Exactly solvable pieces for the spin-1 Heisenberg model on the triangle-decorated martini lattice, J = (1/2, 1, 1/4, 2/3, 1)

Spins 1 sit on the infinite martini lattice with an extra site joined to both ends of every bond. Its 2D cell has ten sites (A1 to A3, B, C1 to C3, D1 to D3), and B(0,−1) is B shifted by (0,−1) cells. Each cell's 18 bonds form five symmetry classes:
class 1, J₁ = 1/2: A1–A2, A1–A3, A2–A3 (original bonds, making triangles)
class 2, J₂ = 1: A1–C1, A1–C3, A2–C1, A2–C2, A3–C2, A3–C3 (making hexagons)
class 3, J₃ = 1/4: A1–B(0,−1), A2–B, A3–B(−1,0) (original bonds, making three-arm stars)
class 4, J₄ = 2/3: A1–D3(0,−1), A2–D1, A3–D2 (making dimers)
class 5, J₅ = 1: B–D1, B–D2(1,0), B–D3 (making three-arm stars)
H = Σ J Sᵢ·Sⱼ counts each bond once, with ħ = 1. Bound the ground-state energy per site, e.

Decimal bounds are rounded outwards (lower ones down, upper ones up). Gaps and percentages come from the printed numbers.

Let cₖ be the mean of ⟨S·S⟩ over class k. The classes have 3/10, 3/5, 3/10, 3/10 and 3/10 bonds per site, so e = (3/20)c₁ + (3/5)c₂ + (3/40)c₃ + (1/5)c₄ + (3/10)c₅. An operator inequality on a small piece, averaged over its symmetry copies, constrains c₁, c₂, c₃, c₄ and c₅ in any state. Minimizing e under such constraints gives a lower bound. A piece's sites are numbered as listed, and a sum of spins shares its letter with its quantum number.

Single bonds allow −2 ≤ c₁, c₂, c₃, c₄, c₅ ≤ 1, so e ≥ −53/20, with the optimum c = (−2, −2, −2, −2, −2).

Stars.
(a) On the three-arm star {B, D1, D3, D2(1,0)}, K = S₂+S₃+S₄ and T = S₁+K give S₁·K = (1/2)T(T+1) − (1/2)K(K+1) − 1, with minimum −4 at (K, T) = (3, 2) (next −3 at (2, 1), then −2 at (1, 0)). Its three bonds of class 5 give 3c₅ ≥ −4, which the last optimum's −6 violates.
(b) The three-arm star {A1, C1, C3, B(0,−1)} has the levels of (a). Its bonds 1–2, 1–3 (class 2) and 1–4 (class 3) give 2c₂ + c₃ ≥ −4, which the last optimum's −6 violates.
(c) The three-arm star {A1, C1, C3, D3(0,−1)} has the levels of (a). Its bonds 1–2, 1–3 (class 2) and 1–4 (class 4) give 2c₂ + c₄ ≥ −4, which the last optimum's −6 violates.
(d) On the four-arm star {A1, A2, A3, C1, C3}, K = S₂+S₃+S₄+S₅ and T = S₁+K give S₁·K = (1/2)T(T+1) − (1/2)K(K+1) − 1, with minimum −5 at (K, T) = (4, 3) (next −4 at (3, 2), then −3 at (2, 1)). Its bonds 1–2, 1–3 (class 1) and 1–4, 1–5 (class 2) give 2c₁ + 2c₂ ≥ −5, which the last optimum's −8 violates.
(e) The four-arm star {A1, C1, C3, B(0,−1), D3(0,−1)} has the levels of (d). Its bonds 1–2, 1–3 (class 2), 1–4 (class 3) and 1–5 (class 4) give 2c₂ + c₃ + c₄ ≥ −5, which the last optimum's −8 violates.
By (a), (b), (c), (d) and (e), e = (1/10)(3c₅) + (1/40)(2c₂ + c₃) + (3/20)(2c₂ + c₄) + (3/40)(2c₁ + 2c₂) + (1/20)(2c₂ + c₃ + c₄) ≥ −2/5 − 1/10 − 3/5 − 3/8 − 1/4 = −69/40, now at c = (−1, −3/2, −1, −1, −4/3).

Simplices.
(f) On the triangle {A2, B, D1}, T = S₁+S₂+S₃ gives S₁·S₂ + S₁·S₃ + S₂·S₃ = (1/2)T(T+1) − 3, with minimum −3 at T = 0 (next −2 at 1, then 0 at 2). Its bonds 1–2 (class 3), 1–3 (class 4) and 2–3 (class 5) give c₃ + c₄ + c₅ ≥ −3, which the last optimum's −10/3 violates.
(g) The triangle {A1, A2, C1} has the levels of (f). Its bonds 1–2 (class 1) and 1–3, 2–3 (class 2) give c₁ + 2c₂ ≥ −3, which the last optimum's −4 violates.
The new optimum also rests on a piece of an earlier kind.
(h) On the two-arm star {A1, C1, C3}, K = S₂+S₃ and T = S₁+K give S₁·K = (1/2)T(T+1) − (1/2)K(K+1) − 1, with minimum −3 at (K, T) = (2, 1) (next −2 at (1, 0), then −1 at (1, 1) and (2, 2)). Its two bonds of class 2 give 2c₂ ≥ −3, which the last optimum's −3 just meets.
By (h), (a), (c), (f) and (g), e = (1/40)(2c₂) + (3/40)(3c₅) + (1/8)(2c₂ + c₄) + (3/40)(c₃ + c₄ + c₅) + (3/20)(c₁ + 2c₂) ≥ −3/40 − 3/10 − 1/2 − 9/40 − 9/20 = −31/20, now at c = (0, −3/2, −2/3, −1, −4/3).

Complete multipartite pieces gain nothing, as c = (0, −3/2, −2/3, −1, −4/3) still satisfies the one inequality kept for these pieces: 2c₁ + 2c₂ ≥ −6, from equal weights on the square {A1, A2, A3, C1} (opposite corners first).

Pieces with weighted inner bonds.
(i) On the triangle {C1, A1, A2}, K = S₂+S₃ and T = S₁+K give 2S₁·K + S₂·S₃ = T(T+1) − (1/2)K(K+1) − 4, with minimum −5 at (K, T) = (1, 0) and (2, 1) (next −3 at (1, 1), then −2 at (0, 1)). Its bonds 2–3 (class 1) and 1–2, 1–3 (class 2), counted with their weights, give c₁ + 4c₂ ≥ −5, which the last optimum's −6 violates.
(j) The triangle {D1, A2, B} has the levels of (i). Its bonds 2–3 (class 3), 1–2 (class 4) and 1–3 (class 5), counted with their weights, give c₃ + 2c₄ + 2c₅ ≥ −5, which the last optimum's −16/3 violates.
(k) On the 5-site piece {A1, C3, D3(0,−1), A2, C1}, K = S₄+S₅, L = S₂+S₃+K and T = S₁+L give S₁·L + S₄·S₅ = (1/2)T(T+1) − (1/2)L(L+1) + (1/2)K(K+1) − 3, with minimum −5 at (K, L, T) = (0, 2, 1) and (1, 3, 2) (next −4). Its bonds 1–4 (class 1), 1–2, 1–5, 4–5 (class 2) and 1–3 (class 4) give c₁ + 3c₂ + c₄ ≥ −5, which the last optimum's −11/2 violates.
By (a), (c), (i), (j) and (k), e = (1/20)(3c₅) + (1/60)(2c₂ + c₄) + (7/60)(c₁ + 4c₂) + (3/40)(c₃ + 2c₄ + 2c₅) + (1/30)(c₁ + 3c₂ + c₄) ≥ −1/5 − 1/15 − 7/12 − 3/8 − 1/6 = −167/120, now at c = (1/3, −4/3, 1/3, −4/3, −4/3).

Trial states give upper bounds.
Put C1, C2, C3, D1, D2 and D3 down and A1, A2, A3 and B up in every cell. Then 0 of 3, 6 of 6, 0 of 3, 3 of 3 and 3 of 3 bonds are antiparallel, so c = (1, −1, 1, −1, −1) and e ≤ −7/8 = −0.875.
On each antiparallel bond, with i up and j down, now apply exp(−2iθ SˣᵢSʸⱼ), and write s = sin θ, u = cos θ. These gates commute, and a partner of spin S shortens a site's mean spin by u^(2S). Summing 2S over a site's partners gives m = 6 (A1, A2, A3, B) and 4 (C1, C2, C3, D1, D2, D3). With g = uᵐ⁻¹, a gated bond's ⟨S·S⟩ is multiplied by gᵢgⱼ + s(gᵢ + gⱼ), and any other's by u^(2S) for each partner that its ends don't share:
  c₁ = u⁸
  c₂ = −u⁸ − su³ − su⁵
  c₃ = u⁸
  c₄ = −u⁸ − su³ − su⁵
  c₅ = −u⁸ − su³ − su⁵
At s = 0.25, c ≈ (0.77248, −1.21216, 0.77248, −1.21216, −1.21216) and e ≤ −1.1595.
Or isolate the bonds {A1, C1}, {A2, C2} and {A3, C3} and the three-arm star {B, D1, D3, D2(1,0)}, repeated in every cell. Rotation-averaged ground states make all other bonds vanish. On {B, D1, D3, D2(1,0)}, the levels are those of (a). So e ≤ (−3 × 2 − 4)/10 = −1.

Each row keeps the pieces above it, except in the last column. Gaps run from the exact fractions above to the −1.1595 of the gated state, relative to its magnitude.
pieces added | inequalities kept for these pieces (the strongest for each left side) | e ≥ | gap | e ≥ from these and single bonds
single bonds | 10 | −2.6500 | 129% | −2.6500
stars | 36 | −1.7250 | 49% | −1.7250
simplices | 3 | −1.5500 | 34% | −1.9750
complete multipartite pieces | 1 | −1.5500 | 34% | −2.5000
pieces with weighted inner bonds | 174 | −1.3917 | 20% | −1.4250
The last column also rests on:
  c₃ + c₄ + 3c₅ ≥ −5, from weights 1 (1–2, 1–3, 1–4, 1–5, 4–5) on the 5-site piece {B, D3, D2(1,0), A2, D1}
  for simplices, e = (3/10)c₂ + (1/8)c₄ + (9/40)c₅ + (3/40)(c₃ + c₄ + c₅) + (3/20)(c₁ + 2c₂) ≥ −3/5 − 1/4 − 9/20 − 9/40 − 9/20 = −79/40
  for complete multipartite pieces, e = (9/20)c₂ + (3/40)c₃ + (1/5)c₄ + (3/10)c₅ + (3/40)(2c₁ + 2c₂) ≥ −9/10 − 3/20 − 2/5 − 3/5 − 9/20 = −5/2
  for pieces with weighted inner bonds, e = (1/20)(−c₃) + (3/20)(c₁ + 4c₂) + (3/40)(c₃ + 2c₄ + 2c₅) + (1/20)(c₃ + c₄ + 3c₅) ≥ −1/20 − 3/4 − 3/8 − 1/4 = −57/40
Of the inequalities kept in all rows together, 201 aren't printed above, as no bound in the table needs them.

So −1.3917 ≤ e ≤ −1.1595. The gated state leaves slack 0.3635 in (a), 0.3635 in (c), 0.9238 in (i), 0.9238 in (j) and 0.9238 in (k). Multiplied by 1/20, 1/60, 7/60, 3/40 and 1/30, that is 8%, 3%, 46%, 30% and 13% of the gap of 0.2322. With e ≤ −1.1595, single bonds and the lettered inequalities force −1.500 ≤ c₂ ≤ −0.335; c₄ ≤ 0.703; −1.334 ≤ c₅ ≤ −0.206.

Varying J₄ alone also uses:
  c₃ + c₄ + 3c₅ ≥ −5, as above
  2c₃ + c₄ + 6c₅ ≥ −9, from weights 2 (1–2, 1–3, 1–4, 1–5) and 1 (4–5) on the 5-site piece {B, D3, D2(1,0), A2, D1}
The bound is then a broken line:
J₄ | optimal c | e ≥
0 to 1/8 | (0, −5/4, −1, 1, −4/3) | −49/40 + (3/10)J₄
1/8 to 1/4 | (1/3, −4/3, 0, −1, −4/3) | −23/20 − (3/10)J₄
1/4 to 5/4 | (1/3, −4/3, 1/3, −4/3, −4/3) | −9/8 − (2/5)J₄
5/4 to 7/4 | (1/6, −7/6, 1, −5/3, −4/3) | −1 − (1/2)J₄
7/4 to 2 | (0, −1, 1, −2, −1) | −33/40 − (3/5)J₄